Cluster expansion of a lattice gas on the hcp lattice: how to share the energy among clusters

The infinite hcp lattice consists of the integer points (x, y, z) with x − y ≡ 0 mod 3 for even z and x − y ≡ 1 mod 3 for odd z, with metric R² = x² + xy + y² + 2z². Each site has an occupation n = 0 or 1, and H = Σ V nᵢnⱼ + Σ W nᵢnⱼnₖ + Σ Y nᵢnⱼnₖnₗ − Σ μ nᵢ, counting each pair once, with couplings labelled by symmetry class. W₁ acts on every image of the equilateral triangle (0,0,0), (1,1,0), (−1,2,0) (1 per site). W₂ acts on every image of the equilateral triangle (0,0,0), (1,1,0), (1,0,1) (6 per site). W₃ acts on every image of the right triangle (0,0,0), (1,1,0), (0,2,1) (12 per site). Y acts on every image of the regular tetrahedron (2,−1,0), (0,0,0), (1,1,0), (1,0,1) (2 per site).

class | R² | example | pairs per site
1 | 3 | (0,0,0) to (1,1,0), Δz = 0 | 3
1′ | 3 | (0,0,0) to (1,0,1), Δz = ±1 | 3
2 | 6 | (0,0,0) to (0,2,1) | 3

Bound the ground-state energy per site, E₀, for (V₁, V₁′, V₂, W₁, W₂, W₃, Y, μ) = (3, −2, 1, −1, 1, 1, −1, 18), (3, 2, −1, −1, 1, 1, −1, 40) and (3, 2, 1, −1, 1, 1, 1, 25).

Lower bounds given as decimals are rounded down. Gaps come from the printed bounds.

With spatial averages θ = ⟨n⟩, P = ⟨nᵢnⱼ⟩, T = ⟨nᵢnⱼnₖ⟩ and U = ⟨nᵢnⱼnₖnₗ⟩, the energy per site is E = 3V₁P₁ + 3V₁′P₁′ + 3V₂P₂ + W₁T₁ + 6W₂T₂ + 12W₃T₃ + 2YU − μθ. If a cluster's energy ε averages to E over its symmetry images, then E₀ ≥ min ε. Equal shares divide each coefficient by the number of such terms in the cluster. Optimized shares, from a linear program, move weight between terms that are congruent under the lattice's symmetries. Consistent marginals also allow differences of congruent products that are not in H, which average to zero too. Every bound is checked exactly on all states. The clusters need not be nested, and a site's letter also stands for its value.

sites | cluster | terms in θ, P₁, P₁′, P₂, T₁, T₂, T₃, U | states up to symmetry
8 | a (1,0,−1), b (1,−2,0), c (2,−1,0), d (0,0,0), e (3,0,0), f (1,1,0), g (−1,2,0), k (1,0,1) | 8, 9, 6, 6, 3, 6, 12, 2 | 60
10 | a (0,0,0), b (1,1,0), c (−1,2,0), d (0,−1,1), e (1,0,1), f (−1,1,1), g (0,2,1), k (0,0,2), l (1,1,2), m (−1,2,2) | 10, 11, 14, 6, 3, 16, 24, 2 | 336
13 | a (1,0,−1), b (2,1,−1), c (0,2,−1), d (2,−1,0), e (0,0,0), f (3,0,0), g (1,1,0), k (−1,2,0), l (2,2,0), m (0,3,0), o (1,0,1), p (2,1,1), r (0,2,1) | 13, 18, 18, 12, 3, 24, 36, 8 | 872

For (3, −2, 1, −1, 1, 1, −1, 18), take particles only where x + y + z ≡ 0 mod 2 (4-site cell, space group Pmmn). Its moments (θ, P₁, P₁′, P₂, T₁, T₂, T₃, U) are (1/2, 1/6, 1/3, 0, 0, 1/6, 0, 0), so E₀ ≤ −17/2. The table gives a lowest state of each cluster under equal shares, and its lower bounds. Gaps, in brackets, are relative to the ordering energy (a uniformly random configuration’s energy minus this one’s), −11/2 + 17/2 = 3. Consistent marginals gain nothing over optimized shares on these clusters.

sites | lowest state | equal | optimized
8 | 10110101 | −41/4 (58%) | −60/7 (2.4%)
10 | 0111001011 | −10.128 (54%) | −17/2
13 | 0110011100011 | −691/78 (12%) | −17/2

So E₀ = −17/2. On 8 sites equal shares pick 10110101, which, averaged over the cluster's symmetries, gives ⟨b⟩ = 0 but ⟨a⟩ = 1, although these are congruent.

For (3, 2, −1, −1, 1, 1, −1, 40), take vacancies only where 2x + 3z ≡ 1, 3 mod 6 (6-site cell, space group P-62m). Its moments are (2/3, 1/2, 1/3, 1/3, 1/2, 1/6, 1/6, 1/6), so E₀ ≤ −19. Gaps, in brackets, are relative to the ordering energy, −15 + 19 = 4. Consistent marginals gain nothing over optimized shares on these clusters.

sites | lowest state | equal | optimized
8 | 11001011 | −28 (225%) | −101/5 (30%)
10 | 1111001111 | −23.437 (111%) | −19
13 | 1110110001111 | −577/26 (80%) | −19

So E₀ = −19. On 8 sites equal shares pick 11001011, which gives ⟨c⟩ = 0 but ⟨a⟩ = 1.

For (3, 2, 1, −1, 1, 1, 1, 25), take particles only where z ≡ 0 mod 2 (2-site cell, space group P-6m2). Its moments are (1/2, 1/2, 0, 0, 1/2, 0, 0, 0), so E₀ ≤ −17/2. Gaps, in brackets, are relative to the ordering energy, −23/4 + 17/2 = 11/4. Consistent marginals gain nothing over optimized shares on these clusters.

sites | lowest state | equal | optimized
8 | 11001011 | −101/8 (150%) | −10 (55%)
10 | 1111000111 | −12.401 (142%) | −17/2
13 | 0110110001011 | −123/13 (35%) | −17/2

So E₀ = −17/2.

The linear programs for the two largest clusters took 0.2 s on 10 sites and 0.4 s on 13 sites.